Quantum bond vibrations in a C₂₂H₁₄ skeleton with three five-membered rings and two six-membered rings

In a Su–Schrieffer–Heeger model without Coulomb terms, 22 π electrons in all, each of spin ½, move on 22 carbon atoms, bonded along 1–2–3–4–5–6–7–8–9–10–11–12–5, 1–22–21–4, 6–10, 9–14–15–16–17–18–19–20–15, 11–13–14. The one-electron matrix h has −t on each of the 26 bonds, and each t is the coordinate of its own untruncated oscillator, with the potential (t − 1)²/κ and the quantum ω. In units of an unstrained bond's hopping, κ = 1 and ω = 0.1. Enclose the ground energy E, counted from the free oscillators' zero-point energy.

Bounds are rounded outwards (lower ones down, upper ones up), and both terms of a bond's energy are rounded so as to lower it. The tables' gaps come from the printed numbers.

At t = 1, det(x + h) = (x − 1)²(x + 1)²(x⁸ + x⁷ − 9x⁶ − 8x⁵ + 24x⁴ + 17x³ − 20x² − 8x + 4)(x¹⁰ − x⁹ − 14x⁸ + 13x⁷ + 67x⁶ − 61x⁵ − 124x⁴ + 117x³ + 62x² − 68x + 12). The occupied Hückel levels are −2.609, −2.207, −2.036, −1.638, −1.539, −1.222, −1.000, −1.000, −0.891, −0.529, −0.333, which before rounding give −30.009. A Lewis structure that doubles 1–22, 2–3, 4–21, 5–12, 6–10, 7–8, 9–14, 11–13, 15–20, 16–17, 18–19, at t = 2, gives E ≤ −11·3 = −33.

At any geometry the electrons' energy is at least −tr|X|, with X = h − μ, and tr|X| ≤ tr(A + XA⁻¹X)/2 for every matrix A > 0. That is quadratic in the t's, so H lies above a set of softened harmonic oscillators. For μ = 0 and a diagonal A, each atom adds −A/2. A bond gains −ct², with c the mean of 1/A on its two atoms, and its ground energy is −c/(1 − κc) + (ω/2)(√(1 − κc) − 1).
A = 2.5, as in McClelland's bound, gives E ≥ −22·1.25 − 26(0.6667 + 0.0113) = −45.128. Better, take A = 2.4 on the 14 atoms with two bonds and 2.8 on the eight atoms with three bonds:
nine bonds of type 2–2: c = 5/12, 1 − κc = 7/12, energy −0.7143 − 0.0119
ten bonds of type 2–3: c = 65/168, 1 − κc = 103/168, energy −0.6311 − 0.0109
seven bonds of type 3–3: c = 5/14, 1 − κc = 9/14, energy −0.5556 − 0.01
So E ≥ −(14·2.4 + 8·2.8)/2 − 9·0.7262 − 10·0.642 − 7·0.5656 = −44.915.

From above, relaxing the bonds to t = 1 + κp, with p the bond order, moves the levels to −3.94, −3.49, −3.31, −2.59, −2.45, −1.90, −1.68, −1.68, −1.43, −1.10, −0.78, at an elastic cost of 9.509. From the unrounded levels, that determinant gives E ≤ −39.180, and mixing in states with one phonon and one electron–hole pair gives E ≤ −39.288 (40 ms). The unrounded levels' HOMO–LUMO gap goes from 0.075 to 0.775. The tables give upper minus lower bound relative to the upper bound's gain over Hückel, here 9.279. The choice A = |X|, with μ at the Fermi level, makes the inequality exact at one geometry. At the relaxed one its diagonal is 2.19, 2.23, 2.16, 2.47, 2.36, 2.26, 2.08, 2.07, 2.27, 2.24, 2.37, 1.97, 1.95, 2.26, 2.48, 2.14, 2.24, 2.17, 2.24, 2.14, 2.16, 2.23. The first two rows are worked above, and the last bound is a separate certificate with a full matrix A.
A | E ≥ | gap
a number | −45.128 | 63%
by number of bonds | −44.915 | 61%
|X| with every t ≈ 1.57 | no bound: the oscillators are unstable | undefined
|X| at the relaxed geometry | no bound: the oscillators are unstable | undefined
optimized (0.3 s) | −39.931 | 6.9%

The optimized A leaves frequencies of 0.08 to 0.80 times ω. Against the determinant it loses 0.751, 26% of that in the potential's minimum and 74% in zero-point energy, while the phonon admixture gains 0.108. Uncertified:
bonds | Hückel p | relaxed t | mean t in the lower bound
1–2, 1–22 | 0.64 | 1.66 | 1.65
2–3, 16–17, 19–20, 21–22 | 0.69 | 1.68 | 1.68
3–4, 4–21 | 0.57 | 1.63 | 1.60
4–5 | 0.47 | 1.33 | 1.38
5–6 | 0.33 | 1.28 | 1.43
5–12 | 0.66 | 1.86 | 1.62
6–7 | 0.64 | 1.35 | 1.49
6–10 | 0.56 | 1.79 | 1.52
7–8 | 0.57 | 1.88 | 1.70
8–9 | 0.64 | 1.32 | 1.49
9–10 | 0.56 | 1.36 | 1.52
9–14 | 0.33 | 1.78 | 1.44
10–11 | 0.40 | 1.29 | 1.41
11–12 | 0.55 | 1.30 | 1.53
11–13 | 0.55 | 1.87 | 1.53
13–14 | 0.66 | 1.24 | 1.62
14–15 | 0.47 | 1.38 | 1.38
15–16, 15–20 | 0.57 | 1.61 | 1.60
17–18, 18–19 | 0.64 | 1.65 | 1.65

one change | range of relaxed t | E ≥, relaxed A | E ≥, optimized A | E ≤ | gap
ω = 0.03 | as above | unstable | −39.547 | −39.214 | 3.6%
ω = 0.3 | as above | unstable | −40.962 | −39.471 | 16%
ω = 0.5 | as above | unstable | −41.870 | −39.623 | 23%
ω = 1 | as above | unstable | −43.875 | −39.926 | 40%
κ = 0.1 | 1.03 to 1.07 | −31.105 | −31.053 | −30.926 | 14%
κ = 0.2 | 1.06 to 1.14 | unstable | −32.057 | −31.841 | 12%
κ = 0.3 | 1.09 to 1.21 | unstable | −33.049 | −32.756 | 11%
κ = 1.2 | 1.27 to 2.07 | unstable | −41.908 | −41.208 | 6.3%
κ = 1.5 | 1.32 to 2.37 | unstable | −44.887 | −44.113 | 5.5%